A one-dimensional cluster A₂BC with contact forces

The real line holds two bosons A of mass 3, one particle B of mass 4 and one particle C of mass 2. H = Σpᵢ²/2mᵢ + Σgᵢⱼδ(xᵢ − xⱼ) over six pairs (ħ = 1), where g(AA) = −4, g(AB) = −1, g(AC) = 0 and g(BC) = −4. Is A₂BC stable, and where is the bottom E of its spectrum?

Decimal bounds, including those on the margin of stability, are rounded outwards (lower ones down, upper ones up). Percentages come from the printed bounds.

A pair of reduced mass μ has the cusp exp(−κ|x|), with κ = −μg: κ(AA) = 4 × 3/2 = 6, κ(AB) = 1 × 12/7 = 12/7, κ(AC) = 0 × 6/5 = 0 and κ(BC) = 4 × 4/3 = 16/3. So A₂ is bound at −½ × 6 × 4 = −12, AB is bound at −½ × 12/7 × 1 = −6/7 and BC is bound at −½ × 16/3 × 4 = −32/3.

Hall–Post: the internal kinetic energy is the sum of the pairs' relative ones with weights (mᵢ + mⱼ)/12, and each weight divides that pair's energy. That gives E ≥ −12/(1/2) − 2 × (6/7)/(7/12) − (32/3)/(1/2) = −7096/147 ≥ −48.2722.

Barta: E is at least the least Hψ/ψ of any positive ψ. The product ψ of the six cusps cancels every δ, and decays in each gap at the rate a = Σκ of the pairs spanning it. With vᵢ = −∂ᵢ ln ψ/mᵢ, the six orderings up to reflection have
ordering | a | v | Hψ/ψ = −Σ½mv² | probability, rounded to sum to 1
AABC | 54/7, 24/7, 16/3 | −18/7, 10/7, −10/21, 8/3 | −486/49 − 150/49 − 200/441 − 64/9 = −3020/147 | 0.4091
AACB | 54/7, 24/7, 184/21 | −18/7, 10/7, −8/3, 46/21 | −486/49 − 150/49 − 64/9 − 4232/441 = −4364/147 | 0.2490
ABAC | 54/7, 274/21, 16/3 | −18/7, −4/3, 18/7, 8/3 | −486/49 − 32/9 − 486/49 − 64/9 = −4484/147 | 0.1075
ABCA | 54/7, 274/21, 54/7 | −18/7, −4/3, 8/3, 18/7 | −486/49 − 32/9 − 64/9 − 486/49 = −4484/147 | 0.0743
ACAB | 54/7, 274/21, 184/21 | −18/7, −8/3, 10/7, 46/21 | −486/49 − 64/9 − 150/49 − 4232/441 = −4364/147 | 0.0654
BAAC | 184/21, 274/21, 16/3 | −46/21, −10/7, 18/7, 8/3 | −4232/441 − 150/49 − 486/49 − 64/9 = −4364/147 | 0.0947
The least value, in ABAC and ABCA, proves E ≥ −4484/147 ≥ −30.5035. The probabilities go as 1/Πa, and averaging with their unrounded values gives E ≤ −548/21 ≤ −26.0952.

The v need not be a gradient. Squaring ∂ᵢ + mᵢvᵢ proves E ≥ −max Σ½mv² whenever the separation speeds of two neighbours, before and after their exchange, add up to at least −2g: 8 for AA, 2 for AB, 0 for AC and 8 for BC. The optimum rounds to this, with v reversed and negated in mirror images.
ordering | v | Σ½mv²
AABC | −2.93, 1.07, −0.32, 3.44 | 26.6331
AACB | −2.67, 1.33, −2.15, 2.09 | 26.7054
ABAC | −2.53, −1.11, 2.28, 2.61 | 26.67525
ABCA | −2.3, −1.35, 2.65, 2.32 | 26.6761
ACAB | −2.53, −2.33, 1.15, 2.2 | 26.694
BAAC | −2.02, −1.44, 2.56, 2.36 | 26.6712
In AABC, for instance, AA has 2 × 4 = 8, AB has −1.39 + 3.39 = 2 with ABAC and BC has 3.76 + 4.24 = 8 with AACB. Hence E ≥ −26.7054.

For an upper bound, let the rate in a gap depend freely on the two groups that it separates: a = 8 for A–ABC, 8.7 for B–A₂C, 6 for C–A₂B, 4.5 for A₂–BC and 13 for AB–AC.
ordering | probability, rounded to sum to 1 | v | Σ½mv² | contacts Σga
AABC | 0.3506 | −8/3, 7/6, −0.375, 3 | 21.99 | −32 − 4.5 − 24 = −60.5
AACB | 0.2418 | −8/3, 7/6, −2.1, 2.175 | 26.58 | −32 − 34.8 = −66.8
ABAC | 0.1213 | −8/3, −1.25, 7/3, 3 | 30.96 | −8 − 13 = −21
ABCA | 0.0910 | −8/3, −1.25, 2.5, 8/3 | 30.71 | −8 − 52 = −60
ACAB | 0.0837 | −8/3, −2.5, 43/30, 2.175 | 29.46 | −8.7
BAAC | 0.1116 | −2.175, −43/30, 7/3, 3 | 29.71 | −8.7 − 52 = −60.7
The unrounded entries give E ≤ −26.4034, and sums of 3, 8 and 24 such functions, with identical particles told apart and then symmetrized, give −26.4474, −26.4967 and −26.5226 (1.3 s).

Against E ≤ −26.5226, relative gaps are 82% for Hall–Post, 15% for Barta and 0.56% for the unrounded v, whose bound is −26.6712 (20 ms). Uncertified, the optimum's multipliers (and the trial state) give probability 0.299 (0.327) to AABC, 0.247 (0.239) to AACB and 0.139 (0.128) to ABAC, the trial state's three likeliest orderings, while ⟨δ⟩ is 6.23 (6.20) for AA, 3.44 (3.34) for AB, 2.34 (2.45) for AC and 5.39 (5.39) for BC.

The same bound on the fragments gives thresholds of −68/3 for A₂ + BC, at least −15.5606 for C + A₂B, at least −12.0001 for B + A₂C, at least −11.6530 for A + ABC and −6/7 for AB + AC. So A₂BC is stable, by at least 3.8559 and at most 4.0046, against A₂ + BC.